The magnetization curve of a spin-(½, 1, ½, 3/2) Heisenberg strip with four sites, two triangles and one pendant spin per cell

Each cell n ∈ ℤ has spins aₙ, bₙ, cₙ and dₙ of lengths ½, 1, ½ and 3/2 (ħ = 1), and

H = H₀ − h Sᶻ_total, with H₀ = Σₙ [aₙ·bₙ + aₙ·cₙ + 0.5 (aₙ·aₙ₊₁ + bₙ·cₙ + bₙ·dₙ + cₙ·aₙ₊₁)].

Bound M, the ground state's Sᶻ per cell, for h ≥ 0.

Bounds on energies, M and h are rounded outwards (lower ones down, upper ones up). Widths come from the printed bounds.

Let e(h) be the ground-state energy per cell. At h = 1, the translates of

K = a₁·b₁ + a₁·c₁ + 0.5 a₁·a₂ + 0.5 b₁·c₁ + 0.5 b₁·d₁ + 0.5 c₁·a₂ − 0.68 aᶻ₁ − 0.32 aᶻ₂ − bᶻ₁ − cᶻ₁ − dᶻ₁

add up to H. The lowest sectors of K begin at −2.568 for total Sᶻ = 0 (22 states), −3.487 for 1 (19), −3.478 for 2 (12) and −3.155 for 3 (5). So e(1) ≥ −3.487.

Below, L ≤ e comes in the same way from clusters of up to nine spins, with optimized weights. These are separate certificates, which are not printed, and L(1) = −3.4381 improves on the bound from K. A matrix-product state with ⟨H₀⟩ ≤ ε and magnetization m (both rounded safely) gives e ≤ U = ε − hm, rounded up. Reversing all spins shows that M ≥ 0 for h > 0. A ground state at h is a trial state at h′, so (h′ − h)M ≤ U(h) − L(h′), and the best h′ on each side gives the last column. A cluster certificate proves M = 3.5 for h > 3.098.

h | ε | m | U | L | proved M
0 | −2.1923 | 0 | −2.1923 | −2.217 | within ±0.75
0.25 | −2.0957 | 1 | −2.3457 | −2.378 | 0.51 to 1.39
0.5 | −1.9303 | 1.5 | −2.6803 | −2.693 | 1.20 to 1.52
0.75 | −1.9303 | 1.5 | −3.0553 | −3.0621 | 1.449 to 1.532
1 | −1.9303 | 1.5 | −3.4303 | −3.4381 | 1.47 to 1.62
1.25 | −1.6471 | 1.7304 | −3.8101 | −3.833 | 1.49 to 2.23
1.5 | −0.603 | 2.5 | −4.353 | −4.366 | 2.08 to 2.52
1.75 | −0.603 | 2.5 | −4.978 | −4.9848 | 2.448 to 2.539
2 | −0.603 | 2.5 | −5.603 | −5.6126 | 2.47 to 2.67
2.25 | −0.0992 | 2.7286 | −6.2385 | −6.269 | 2.50 to 2.99
2.5 | 0.4823 | 2.9756 | −6.9567 | −6.985 | 2.75 to 3.16
2.75 | 0.8321 | 3.1089 | −7.7173 | −7.75 | 2.92 to 3.28
3 | 1.3307 | 3.2817 | −8.5144 | −8.535 | 3.05 to 3.45
3.25 | 2 | 3.5 | −9.375 | −9.375 | 3.5

The trial energy −1.9303 − 1.5h exceeds L(0.5) by at most 0.0127 and L(1) by at most 0.0078, so 1.5 − 0.0127/(h − 0.5) ≤ M ≤ 1.5 + 0.0078/(1 − h) in between. For 0.625 ≤ h ≤ 0.875, this keeps M within 1.39 to 1.57, where 3/2 is 3/7 of saturation. The trial state at h = 0.5 has, averaged over n, ⟨aᶻₙ⟩ = 0.084, ⟨bᶻₙ⟩ = −0.302, ⟨cᶻₙ⟩ = 0.475, ⟨dᶻₙ⟩ = 1.243, ⟨aₙ·bₙ⟩ = −0.953, ⟨aₙ·cₙ⟩ = 0.066, ⟨aₙ·aₙ₊₁⟩ = −0.082, ⟨bₙ·cₙ⟩ = −0.291, ⟨bₙ·dₙ⟩ = −1.687 and ⟨cₙ·aₙ₊₁⟩ = −0.026.

The trial energy −0.603 − 2.5h exceeds L(1.5) by at most 0.013 and L(2) by at most 0.0096, so 2.5 − 0.013/(h − 1.5) ≤ M ≤ 2.5 + 0.0096/(2 − h) in between. For 1.625 ≤ h ≤ 1.875, this keeps M within 2.39 to 2.58, where 5/2 is 5/7 of saturation. The trial state at h = 1.5 has, averaged over n, ⟨aᶻₙ⟩ = −0.017, ⟨bᶻₙ⟩ = 0.575, ⟨cᶻₙ⟩ = 0.487, ⟨dᶻₙ⟩ = 1.455, ⟨aₙ·bₙ⟩ = −0.868, ⟨aₙ·cₙ⟩ = −0.058, ⟨aₙ·aₙ₊₁⟩ = −0.095, ⟨bₙ·cₙ⟩ = 0.331, ⟨bₙ·dₙ⟩ = 0.481 and ⟨cₙ·aₙ₊₁⟩ = −0.072.

At h = 0.75, the rows 0.5 and 1 give (−2.693 + 3.0553)/0.25 ≤ M ≤ (−3.0553 + 3.4381)/0.25. That interval depends on the cluster (a run of sites in the order a₁, b₁, c₁, d₁, a₂, …) as follows. The row a₁…a₂ beats the −3.487 of K on the same cluster, because K has simple weights in place of the optimal ones.

best of up to three clusters of each length, by the sum of both L | L(0.5) | L(1) | M(0.75) | width, as a part of saturation | time
a₁…a₂ | −2.77 | −3.482 | 1.14 to 1.71 | 16% | 0.08 s
a₁…b₂ | −2.736 | −3.468 | 1.27 to 1.66 | 11% | 0.3 s
a₁…c₂ | −2.736 | −3.468 | 1.27 to 1.66 | 11% | 0.4 s
a₁…d₂ | −2.712 | −3.458 | 1.37 to 1.62 | 7.1% | 0.9 s
first table (up to 9 spins) | −2.693 | −3.4381 | 1.449 to 1.532 | 2.4% | 2 s

The rounded table can't prove an exactly flat plateau, but it limits how wide one can be. A state of magnetization M has ⟨H₀⟩ ≥ L + hM for every row of the first table. To be a ground state it must lie at or below every trial energy, which is possible only between the fields listed here for chosen values of M.

M | ⟨H₀⟩ ≥ | lowest h | highest h
1/2 | −2.217 | 0 | (−2.0957 + 2.217)/(1 − 0.5) ≤ 0.25
3/2 | −1.9371 | (−1.9371 + 2.0957)/(1.5 − 1) ≥ 0.31 | (−1.6471 + 1.9371)/(1.7304 − 1.5) ≤ 1.26
5/2 | −0.6098 | (−0.6098 + 1.6471)/(2.5 − 1.7304) ≥ 1.34 | (−0.0992 + 0.6098)/(2.7286 − 2.5) ≤ 2.24